Temple's bound with a proved gap for a 16-site piece of the square lattice in the Hubbard model

The sites, with one orbital each, lie on a square grid:

 1   2       3   4
 5   6   7   8   9
10  11  12  13
        14  15  16

The 21 nearest-neighbour bonds are 1–2, 3–4, 5–6–7–8–9, 10–11–12–13, 14–15–16, 1–5, 2–6, 3–8, 4–9, 5–10, 6–11, 7–12, 8–13, 12–14 and 13–15. The Hamiltonian is H = −t Σ hᵢⱼ + U Σ nᵢ↑nᵢ↓, where hᵢⱼ = Σσ (c†ᵢσ cⱼσ + h.c.) hops along a bond. Here t = 1 and U = 6, so energies are in units of t.

With four electrons and total spin 0, this finite lattice model has 5,440 multiplets, with energies E₀ ≤ E₁ ≤ …. We bound E₀ from both sides, using only products of the Hamiltonian with vectors.

Bounds are rounded outwards: lower ones (including Temple's ρ) down, and upper ones (the mean energies) up. Differences and percentages come from the printed numbers.

Temple's inequality says that a state with mean energy m and variance σ² gives E₀ ≥ m − σ²/(ρ − m), provided that m < ρ ≤ E₁. It follows from ⟨(H − E₀)(H − ρ)⟩ ≥ 0. A Ritz value for E₁ is an upper bound, so it can't serve as ρ. But the repulsion is positive, so no level Eⱼ falls as U grows, and at U = 0 all are known. The one-electron levels are ±2.9718, ±2.3335, ±1.9219, ±1.2780, ±0.9863, ±0.5097, ±0.4046 and 0 (twice). Listing their occupations from the lowest up, the free singlets begin:

level | occupations | energy
E₀ | 22 | −10.6106
E₁ | 211 | −10.1990
E₂ | 202 | −9.7874
E₃ | 121 | −9.5607
E₄ | 2101 | −9.5551
E₅ | 21001 | −9.2634

The free E₁ gives ρ = −10.200, but at U = 6 the best trial state has m = −9.7122436, which is above it. So start from E₃ ≥ −9.561 and raise U in steps, with the start and the steps planned from the numerical low spectrum up to the final U. Eⱼ ≥ x means that at most j levels lie below x, so finding i of them in a window under x leaves at most j − i below the window, there and at all larger U. Residuals verify each value to 10⁻⁴ (0.04 s in all, without the planning).

U | known | eigenvalues found below that | conclusion
0.8 | E₃ ≥ −9.561 | −9.5696 | E₂ ≥ −9.570
3.1 | E₂ ≥ −9.570 | −9.5749 | E₁ ≥ −9.575

So ρ = −9.575 is valid at U = 6, whereas such a chain from E₂ is estimated to end near −9.79. The trial states are Lanczos vectors grown from the free ground singlet, which has Σ⟨nᵢ↑nᵢ↓⟩ = 0.0098 + 0.0110 + 2×0.0053 + 0.0023 + 0.0415 + 0.0700 + 0.0187 + 0.0482 + 0.0104 + 0.0227 + 0.0309 + 0.0331 + 0.0039 + 0.0083 + 0.0002 = 0.3216, and so m ≈ −10.6106 + 6×0.3216. The tridiagonal matrix begins with −8.68, 1.54, 5.41, 4.65, 1.79 on its diagonal and 3.07, 4.02, 8.66, 5.24 beside it. Lehmann's bound is Temple's for the vector of the same Krylov space that makes it highest. Widths are shares of the 1.03 that m gains in all.

Lanczos steps | m ≥ E₀ | σ² | ρ − m | Temple | width | Lehmann | width
0 | −8.681 | 9.42 | −0.894 | no bound | – | no bound | –
1 | −9.531 | 1.15 | −0.044 | no bound | – | no bound | –
2 | −9.615 | 0.453 | 0.040 | −21.0 | 1105% | −18.8 | 892%
3 | −9.6655 | 0.153 | 0.0905 | −11.36 | 165% | −10.89 | 119%
4 | −9.6836 | 0.0981 | 0.1086 | −10.59 | 88% | −10.17 | 47%
6 | −9.7026 | 0.0292 | 0.1276 | −9.94 | 23% | −9.81 | 10%
8 | −9.7089 | 0.0105 | 0.1339 | −9.788 | 7.7% | −9.741 | 3.1%
10 | −9.711 | 0.00409 | 0.136 | −9.742 | 3.0% | −9.723 | 1.2%
12 | −9.71188 | 0.000982 | 0.13688 | −9.7191 | 0.70% | −9.7153 | 0.33%
15 | −9.71211 | 0.000254 | 0.13711 | −9.7140 | 0.18% | −9.71275 | 0.062%
20 | −9.712233 | 0.000050 | 0.137233 | −9.71260 | 0.036% | −9.712330 | 0.0094%
25 | −9.7122436 | 0.00000088 | 0.1372436 | −9.712251 | 0.00072% | −9.712248 | 0.00043%

Taking E₀ ≈ −9.7122436, after six steps the upper bound is off by 0.0096 and Temple's by 0.23. The inequality allows the admixed states to sit at ρ, 0.137 above E₀, while their typical excitation energy σ²/(m − E₀) is 0.0292/0.0096 ≈ 3.0. The numerical E₁ ≈ −9.326 in place of ρ would narrow Temple's last bracket by a factor of 2.81. Temple's last bound is −9.712251, and Lehmann's best gives −9.712248 ≤ E₀ ≤ −9.7122436. This singlet is nondegenerate, with the next at least 0.1372436 higher.